Bazley's bounds for two electrons on a 3-sphere

Two electrons on the surface of a 3-sphere in ℝ⁴ have H = −½(∇₁² + ∇₂²) + V, with V = 1/r along the chord r, for unit radius. For a radius of 1 bohr the energy is E hartree. E is the lowest level of symmetry ¹S, whose states are functions of r alone.

Bounds are rounded outwards (lower ones down, upper ones up). Gaps and other percentages come from the printed numbers.

Write the state as f(r) times the free state with orbital momenta 0 and 0. On f, H = K + V, and means ⟨…⟩ have the weight r²(4 − r²)^(1/2) on [0, 2]. Here Krᵏ = ¼k(k + 4) rᵏ − k(k + 1) rᵏ⁻², so Kr² = −6 + 3r² and Kr⁴ = −20r² + 8r⁴. ⟨Krᵏ⟩ = 0 and ⟨r⟩ = μ = (64/15)/π ≈ 1.358122 give ⟨r⁻¹⟩ = (5/8)μ, ⟨r²⟩ = 2, ⟨r³⟩ = (16/7)μ, ⟨r⁴⟩ = 5, ⟨r⁵⟩ = (128/21)μ, ⟨r⁶⟩ = 14, ⟨r⁷⟩ = (4096/231)μ, ⟨r⁸⟩ = 42 and ⟨r⁹⟩ = (163840/3003)μ.

K has eigenfunctions f₀ = 1, f₁ = 1 − (1/2)r² and f₂ = 1 − (4/3)r² + (1/3)r⁴, at 0, 3 and 8, and ⟨f₁²⟩ = ⟨1 − r² + (1/4)r⁴⟩ = 1 − 2 + 5/4 = 1/4 and ⟨f₂²⟩ = ⟨1 − (8/3)r² + (22/9)r⁴ − (8/9)r⁶ + (1/9)r⁸⟩ = 1 − 16/3 + 110/9 − 112/9 + 14/3 = 1/9. If P projects on the first n, Schwarz's inequality gives Bazley's V ≥ P(PV⁻¹P)⁻¹P. K plus this smaller operator is an n × n matrix with all other levels untouched, so its levels are lower bounds. V⁻¹ = r needs
⟨f₀|r|f₀⟩ = ⟨r⟩ = μ
⟨f₀|r|f₁⟩ = ⟨r − (1/2)r³⟩ = μ − (8/7)μ = −(1/7)μ
⟨f₁|r|f₁⟩ = ⟨r − r³ + (1/4)r⁵⟩ = μ − (16/7)μ + (32/21)μ = (5/21)μ
⟨f₀|r|f₂⟩ = ⟨r − (4/3)r³ + (1/3)r⁵⟩ = μ − (64/21)μ + (128/63)μ = −(1/63)μ
⟨f₁|r|f₂⟩ = ⟨r − (11/6)r³ + r⁵ − (1/6)r⁷⟩ = μ − (88/21)μ + (128/21)μ − (2048/693)μ = −(5/99)μ
⟨f₂|r|f₂⟩ = ⟨r − (8/3)r³ + (22/9)r⁵ − (8/9)r⁷ + (1/9)r⁹⟩ = μ − (128/21)μ + (2816/189)μ − (32768/2079)μ + (163840/27027)μ = (15/143)μ.
Normalized, V⁻¹ ≈ [[1.358, −0.3880, −0.06467], [−0.3880, 1.293, −0.4116], [−0.06467, −0.4116, 1.282]], which is inverted before rounding.
n = 1 gives the level 1/(μ) ≈ 0.736 < 3, so E ≥ 0.736.
For n = 2, inverting and adding K gives [[0.8053, 0.2416], [0.2416, 3.8456]], with lowest eigenvalue 2.32545 − √(1.52015² + 0.2416²) ≈ 0.786 < 8, so E ≥ 0.786.
For n = 3, inverting and adding K gives [[0.826, 0.291, 0.135], [0.291, 3.963, 0.324], [0.135, 0.324, 8.891]], with lowest eigenvalue 0.798 < 15, so E ≥ 0.797.

From above, ⟨1/r − (1/2)r⟩ = (5/8)μ − (1/2)μ = (1/8)μ and ⟨1/r − r + (1/4)r³⟩ = (5/8)μ − μ + (4/7)μ = (11/56)μ give the Ritz matrix [[0.849, 0.340], [0.340, 4.067]], with lowest eigenvalue 2.458 − √(1.609² + 0.340²) ≈ 0.813. Here are the bounds on E, with gaps relative to V's shift of this level, about 0.809.
n | lower | upper | gap
1 | 0.736 | 0.849 | 14%
2 | 0.786 | 0.814 | 3.5%
4 | 0.8021 | 0.8093 | 0.89%
8 | 0.8068 | 0.8087 | 0.23%
16 | 0.80815 | 0.80863 | 0.059%
32 | 0.80849 | 0.80862 | 0.016%
The last step divides the gap by 0.059/0.016 ≈ 3.7 ≈ 2^1.9, and 91% of the rest is the lower bound's, measured from the middle of the final enclosure. Even functions miss the cusp f′(0)/f(0) = 1/2. Inner projections and Rayleigh–Ritz on 6 powers of r, odd ones included (20 ms), give 0.80860882567 ≤ E ≤ 0.80860882613.